Sturmian bounds for Li₂H₃⁸⁺ as a piece of the square lattice

Nuclei 1–5, of charges 1, 3, 1, 3, 1, are fixed in the xy plane at (0,0), (1,0), (1,1), (2,1) and (3,1), in units of 0.6. An electron in ℝ³, at distances r₁, …, r₅ from them, has H = −½Δ − 1/r₁ − 3/r₂ − 1/r₃ − 3/r₄ − 1/r₅ in atomic units. We enclose its ground energy E.

Bounds are rounded outwards (lower ones down, upper ones up), and the ratios Mv/v up for E's lower bound and down for its upper one. Gaps and percentages of −E come from the printed bounds.

The point group is Cs, and no two sites are equivalent. The table gives the distances Rᵢⱼ, the potential of the other charges Zⱼ, and ⟨H⟩ (rounded up) in each nucleus's own 1s orbital. Distances, overlaps and matrices are shown rounded, but used unrounded.
site | to 1 | to 2 | to 3 | to 4 | to 5 | Σ Zⱼ/Rᵢⱼ | 1s energy
1 | 0 | 0.6 | 0.849 | 1.34 | 1.90 | 8.94 | −6.24
2 | 0.6 | 0 | 0.6 | 0.849 | 1.34 | 7.61 | −11.7
3 | 0.849 | 0.6 | 0 | 0.6 | 1.2 | 12.0 | −7.12
4 | 1.34 | 0.849 | 0.6 | 0 | 0.6 | 7.61 | −11.7
5 | 1.90 | 1.34 | 1.2 | 0.6 | 0 | 8.60 | −6.12
Site 2 gives E ≤ −11.7, and merging all 9 units of charge gives E ≥ −40.5.

In the inner product of −½Δ + k²/2, k/rᵢ = Σₙ Pᵢₙ/n, where Pᵢₙ projects on the n² Sturmians of shell n about site i (hydrogen orbitals, all with exponent k). So H ≥ −k²/2 exactly when K = Σ ZᵢPᵢₙ/n is at most k (Birman–Schwinger). Past shell N, replacing 1/n by 1/(N+1) raises K and gives a lower bound on E, while replacing it by 0 gives an upper bound. As Σₙ Pᵢₙ = 1, either leaves a finite matrix.

For N = 1, K ≤ 4.5 + ½Σ ZᵢPᵢ₁, and that sum's nonzero eigenvalues are those of Mᵢⱼ = S(Rᵢⱼ)Zⱼ, with the overlap S(R) = (1+kR)e^(−kR). For a positive v, the top one lies between the least and greatest (Mv)ᵢ/vᵢ (Collatz–Wielandt). At k = 6.2, S(0.6) = 0.114, S(0.849) = 0.032, S(1.2) = 0.0050, S(1.34) = 0.0023 and the rest are under 0.0005. Here are M and a v:
M | 1 | 2 | 3 | 4 | 5 | v | Mv/v
1 | 1 | 0.343 | 0.032 | 0.007 | <0.001 | 1 | 1.383
2 | 0.114 | 3 | 0.114 | 0.097 | 0.002 | 1 | 3.329
3 | 0.032 | 0.343 | 1 | 0.343 | 0.005 | 1 | 1.724
4 | 0.002 | 0.097 | 0.114 | 3 | 0.114 | 1 | 3.329
5 | <0.001 | 0.007 | 0.005 | 0.343 | 1 | 1 | 1.356
So K ≤ 4.5 + 3.329/2 ≤ 6.2, and E ≥ −19.22.
For the upper bound, K ≥ Σ ZᵢPᵢ₁. At k = 3.8, S(0.6) = 0.335, S(0.849) = 0.168, S(1.2) = 0.058, S(1.34) = 0.037 and S(1.90) = 0.0061. Here are M and a v:
M | 1 | 2 | 3 | 4 | 5 | v | Mv/v
1 | 1 | 1.006 | 0.168 | 0.112 | 0.006 | 1 | 4.696
2 | 0.335 | 3 | 0.335 | 0.504 | 0.037 | 3 | 3.852
3 | 0.168 | 1.006 | 1 | 1.006 | 0.058 | 2 | 4.132
4 | 0.037 | 0.504 | 0.335 | 3 | 0.335 | 3 | 3.852
5 | 0.006 | 0.112 | 0.058 | 1.006 | 1 | 1 | 4.477
So K reaches 3.852 ≥ 3.8, and E ≤ −7.22.

More shells, with k tuned, give these bounds in interval arithmetic. Only functions invariant under Cs are needed, as the ground state is positive.
N | functions | tail 9/(N+1) | lower | upper | gap/(−E) | time
1 | 5 | 9/2 | −18.6 | −7.4 | 86% | 50 ms
2 | 20 | 3 | −14.4 | −10.1 | 33% | 30 ms
3 | 50 | 9/4 | −13.5 | −11.9 | 12% | 40 ms
4 | 100 | 9/5 | −13.18 | −12.55 | 4.9% | 50 ms
6 | 280 | 9/7 | −13.05 | −12.85 | 1.5% | 0.1 s
8 | 600 | 1 | −13.009 | −12.921 | 0.68% | 0.5 s
12 | 1820 | 9/13 | −12.989 | −12.958 | 0.24% | 4.8 s
From N = 8 to 12 the gap falls like N^−2.6. The upper bound passes site 2's −11.7 by N = 3. An uncertified Ritz calculation in 269 Gaussians gives −12.977.

A cut only misprices the weight beyond it. Here, uncertified, are the N = 12 trial state's weights ⟨Pᵢₙ⟩ in percent, the Gaussians' ⟨1/rᵢ⟩ = −∂E/∂Zᵢ, and the same derivative of the N = 2 lower bound.
site | n=1 | 2 | 3 | 4 | 5 | n>5 | ⟨1/rᵢ⟩ | at N=2
1 | 4.1 | 19.4 | 32.2 | 21.6 | 9.6 | 13.1 | 1.18 | 1.63
2 | 44.3 | 25.7 | 17.0 | 6.9 | 2.2 | 3.9 | 2.31 | 2.97
3 | 24.0 | 45.9 | 20.1 | 3.9 | 2.3 | 3.8 | 1.95 | 2.09
4 | 42.8 | 25.2 | 18.2 | 7.5 | 2.3 | 4.0 | 2.27 | 2.92
5 | 3.0 | 15.8 | 30.1 | 24.2 | 12.2 | 14.7 | 1.10 | 1.59
So ⟨−½Δ⟩ ≈ −12.98 + 1.18 + 3×2.31 + 1.95 + 3×2.27 + 1.10 ≈ 5.0. Cutting only some sites from 8 shells to 2 drops the lower bound from −13.01 to −13.30 for {4} (2.2% of −E), −13.29 for {2} (2.2%), −13.28 for {5} (2.1%), −13.25 for {1} (1.9%) and −13.07 for {3} (0.46%).

Taking one nucleus away, with the others fixed, releases its repulsion less the rise in E:
removed | N | new E | repulsion lost | net energy released
1 | 10 | [−11.896, −11.857] | [8.941, 8.942] | [7.809, 7.880]
2 | 10 | [−8.444, −8.406] | [22.842, 22.843] | [18.259, 18.329]
3 | 13 | [−11.146, −11.119] | [12.011, 12.012] | [10.141, 10.200]
4 | 10 | [−8.512, −8.474] | [22.842, 22.843] | [18.327, 18.397]
5 | 10 | [−11.958, −11.920] | [8.596, 8.597] | [7.527, 7.597]
These bounds don't decide whether losing 2 or 4 releases most.